An off-centre donor in a flat parabolic wire and a perpendicular magnetic field

The confinement has ω_x = 2, and B = 2 lies along z. In effective atomic units and without spin, H = ½(p + A)² + 2(x − 0.5)² − 1/r, with A = (0, 2x). Enclose E, the lowest level, in the 2D continuum.

Bounds, including intermediate ones, are rounded outwards (lower ones down, upper ones up). Gaps and percentages come from the printed numbers.

Expanded, H = H₀ − 1/r with H₀ = ½p² + 4x² − 2x + 2x p_y + 0.5. Its normal modes have Ω⁴ − 8Ω² = 0, or Ω = 0 and 2.828. So its spectrum starts at E₀ ≈ 1.414.

By the diamagnetic inequality, 0.47(p + A)² − 1/r ≥ −2/0.94. The rest of H is at least 0.252, so E ≥ −1.876. Giving 0.195p² to the attraction puts its level n = 1/2 at −2/0.39. Then H₀ − 0.195p² has Ω⁴ − 4.88Ω² = 0, or Ω = 0 and 2.209; and a classical minimum of −39/44, so it's at least 0.218. Together, E ≥ −4.911. From above, the trial function e^(−λr) with n, m = 1/2, 0 has ⟨H⟩ = 0.5λ² − 2λ + 0.5 + 3/λ², and λ = 2.4 gives E ≤ −0.899.

To prove E ≥ ε, show that H − ε has no negative eigenvalue. For a share t of the kinetic energy, write H − ε = [t(p² + λ²)/2 − 1/r] + W. The bracket is diagonal in the Sturmians, which are Coulomb functions with the common exponent λ and ⟨1/r⟩ = 1. Its entries are tλn − 1, with n = radial nodes + |m| + ½, so only the first few are negative. If W ≥ 0, then W ≥ WP(PWP)⁻¹PW for any projector P (Aronszajn), and with P on a few Sturmians that leaves a finite matrix. For one function φ, with w = ⟨s, Wφ⟩ on each Sturmian s, the determinant changes sign, so that one negative eigenvalue is lifted, if ⟨φ, Wφ⟩ + Σw²/(tλn − 1) < 0. Sturmians left out of a table have w = 0.

Take t = 0.38, λ = 3 and ε = −1.57. Then H₀ − 0.19p² has Ω⁴ − 4.96Ω² = 0, or Ω = 0 and 2.2271; and a classical minimum of −19/24, so it's at least 0.32188. That is at least ε + tλ²/2 = 0.14, so W ≥ 0. For the single Sturmian φ with n, m = 1/2, 0,
  Wφ = [0.93/r − 2.43 + 4x² − 2x + 2x p_y]φ.
The table has each operator's element between s and φ at λ = 1. By scaling, w is their sum with the weights −2.43/3 = −0.81, 4/3³ ≈ 0.14815, −2/3² ≈ −0.22222 and 2/3 ≈ 0.66667, plus 0.93 for s = φ.
s (n, m) | overlap | x² | x | x p_y | w | tλn − 1 | w²/(tλn − 1)
1/2, 0 | 1/2 | 3/8 | 0 | 0 | 0.58056 | −0.43 | −0.78384
3/2, 0 | −1/2 | −9/8 | 0 | 0 | 0.23833 | 0.71 | 0.080002
3/2, 1 | 0 | 0 | 3√2/8 | 0 | −0.11785 | 0.71 | 0.019561
3/2, −1 | 0 | 0 | 3√2/8 | 0 | −0.11785 | 0.71 | 0.019561
5/2, 0 | 0 | 9/8 | 0 | 0 | 0.16667 | 1.85 | 0.015016
5/2, 1 | 0 | 0 | −√6/8 | 0 | 0.068041 | 1.85 | 0.00250
5/2, −1 | 0 | 0 | −√6/8 | 0 | 0.068041 | 1.85 | 0.00250
5/2, 2 | 0 | 5√6/16 | 0 | √6/8 | 0.31753 | 1.85 | 0.054500
5/2, −2 | 0 | 5√6/16 | 0 | −√6/8 | −0.090721 | 1.85 | 0.00445
7/2, 0 | 0 | −3/8 | 0 | 0 | −0.055556 | 2.99 | 0.00103
7/2, 2 | 0 | −√30/16 | 0 | 0 | −0.050716 | 2.99 | 8.60e-4
7/2, −2 | 0 | −√30/16 | 0 | 0 | −0.050716 | 2.99 | 8.60e-4
The last column and ⟨φ, Wφ⟩ = 0.58056 add up to −0.0024 < 0. That lifts the bracket's only negative entry, so E ≥ −1.57.

A mixture φ = Σ c·s does better, at t = 0.27, λ = 4 and ε = −1.43. Then H₀ − 0.135p² has Ω⁴ − 5.84Ω² = 0, or Ω = 0 and 2.4166; and a classical minimum of −27/92, so it's at least 0.91482. That covers ε + tλ²/2 = 0.73. With ⟨X⟩ for ⟨s, Xφ⟩ at λ = 4,
  w = ⟨s, Wφ⟩ = 2.92·n·c − 6.07⟨1⟩ + 4⟨x²⟩ − 2⟨x⟩ + 2⟨x p_y⟩.
s (n, m) | c | ⟨1⟩ | ⟨x²⟩ | ⟨x⟩ | ⟨x p_y⟩ | w | tλn − 1 | w²/(tλn − 1)
1/2, 0 | 5 | 0.75000 | 0.046875 | 0 | 0 | 2.9350 | −0.46 | −18.727
3/2, 0 | −1 | −1.0000 | −0.16406 | 0 | 0 | 1.0338 | 0.62 | 1.7238
3/2, 1 | 0 | 0 | 0 | 0.26517 | 0 | −0.53034 | 0.62 | 0.45365
3/2, −1 | 0 | 0 | 0 | 0.26517 | 0 | −0.53034 | 0.62 | 0.45365
5/2, 0 | 0 | 0.250000 | 0.210938 | 0 | 0 | −0.67375 | 1.7 | 0.26702
5/2, 1 | 0 | 0 | 0 | −0.22964 | 0 | 0.45928 | 1.7 | 0.124
5/2, −1 | 0 | 0 | 0 | −0.22964 | 0 | 0.45928 | 1.7 | 0.124
5/2, 2 | 0 | 0 | 0.11960 | 0 | 0.53583 | 1.5501 | 1.7 | 1.4134
5/2, −2 | 0 | 0 | 0.119604 | 0 | −0.535826 | −0.59324 | 1.7 | 0.20702
7/2, 0 | 0 | 0 | −0.117188 | 0 | 0 | −0.46875 | 2.78 | 0.0790
7/2, 1 | 0 | 0 | 0 | 0.054127 | 0 | −0.10825 | 2.78 | 0.00422
7/2, −1 | 0 | 0 | 0 | 0.054127 | 0 | −0.10825 | 2.78 | 0.00422
7/2, 2 | 0 | 0 | −0.085582 | 0 | −0.17116 | −0.68465 | 2.78 | 0.16861
9/2, 0 | 0 | 0 | 0.0234375 | 0 | 0 | 0.093750 | 3.86 | 0.00228
9/2, 2 | 0 | 0 | 0.018529 | 0 | 0 | 0.074116 | 3.86 | 0.00142
9/2, −2 | 0 | 0 | 0.018529 | 0 | 0 | 0.074116 | 3.86 | 0.00142
Here Σ cw = 13.64 and the last column sums to −13.70. Their total is negative, so E ≥ −1.43.

Now P takes all Sturmians with n ≤ N. The upper bound is Rayleigh–Ritz's in the same shells, with its own λ, and both are checked in interval arithmetic.
N | functions | λ | t | lower | upper | gap/binding | seconds, given λ
1/2 | 1 | 3 | 0.38 | −1.57 | −0.89 | 0.26 | 0.01
3/2 | 4 | 4 | 0.28 | −1.36 | −1.02 | 0.13 | 0.01
5/2 | 9 | 4 | 0.27 | −1.249 | −1.166 | 0.032 | 0.03
9/2 | 25 | 4 | 0.266 | −1.2072 | −1.1959 | 0.0043 | 0.05
13/2 | 49 | 4 | 0.26 | −1.2018 | −1.19995 | 7.1e-4 | 0.05
19/2 | 100 | 5 | 0.186 | −1.20062 | −1.200474 | 5.6e-5 | 0.1
27/2 | 196 | 6 | 0.13 | −1.2005126 | −1.20050715 | 2.1e-6 | 0.1
39/2 | 400 | 5 | 0.18 | −1.200508070 | −1.200508040 | 1.1e-8 | 0.4
With E₀ ≈ 1.4142135624, the binding energy obeys 2.614721602 ≤ E₀ − E ≤ 2.614721633, and relative gaps use its lower end. The earlier lower bounds fall short of the best upper one by 26% (diamagnetic inequality), 142% (shared kinetic energy), 14% (one-function projection) and 8.8% (mixture).

Perturbation theory from −2 adds 1.25 at first order, and −159/256 (|m| = 0), −21/64 (|m| = 1) and −133/256 (|m| = 2) at second order. Its total, −2.22, is below the best lower bound by 39% of the binding energy.

Keeping only the lowest angular momenta, at N = 19/2 and the same λ, with t searched afresh:
max abs(m) | its weight in ψ at N = 39/2 (uncertified) | lower | upper
0 | 0.9466 | −1.38 | −0.95
1 | 0.0314 | −1.34 | −1.05
2 | 0.0205 | −1.221 | −1.186
3 | 6.4e-4 | −1.214 | −1.1915
4 | 7.8e-4 | −1.2036 | −1.1991

The best Ritz function's moments (uncertified), with the first trial's in brackets, are ⟨1/r⟩ ≈ 4.32 (4.80), ⟨x²⟩ ≈ 0.136 (0.130), ⟨y²⟩ ≈ 0.150 (0.130), ⟨x⟩ ≈ 0.117 (0) and ⟨L_z⟩ ≈ −0.00503 (0).

Varying a factor on the confining frequencies:
factor | E₀ | binding at least | at most
0.3 | 1.044 | 2.8108 | 2.8111
0.7 | 1.221 | 2.7155 | 2.7157
1 | 1.414 | 2.6147 | 2.6148
1.4 | 1.720 | 2.4575 | 2.4576

The lowest level of H + gx is concave in g, and its slope is the mean ⟨x⟩. So the chords between lower bounds at ±g and E ≤ −1.200508040 enclose that mean.
g | lower at g | lower at −g | mean ≥ | ≤
0.6 | −1.142204595 | −1.284626129 | 0.097 | 0.141
0.06 | −1.193594454 | −1.207677590 | 0.1152 | 0.1195
0.006 | −1.199805270 | −1.201213428 | 0.11712 | 0.11757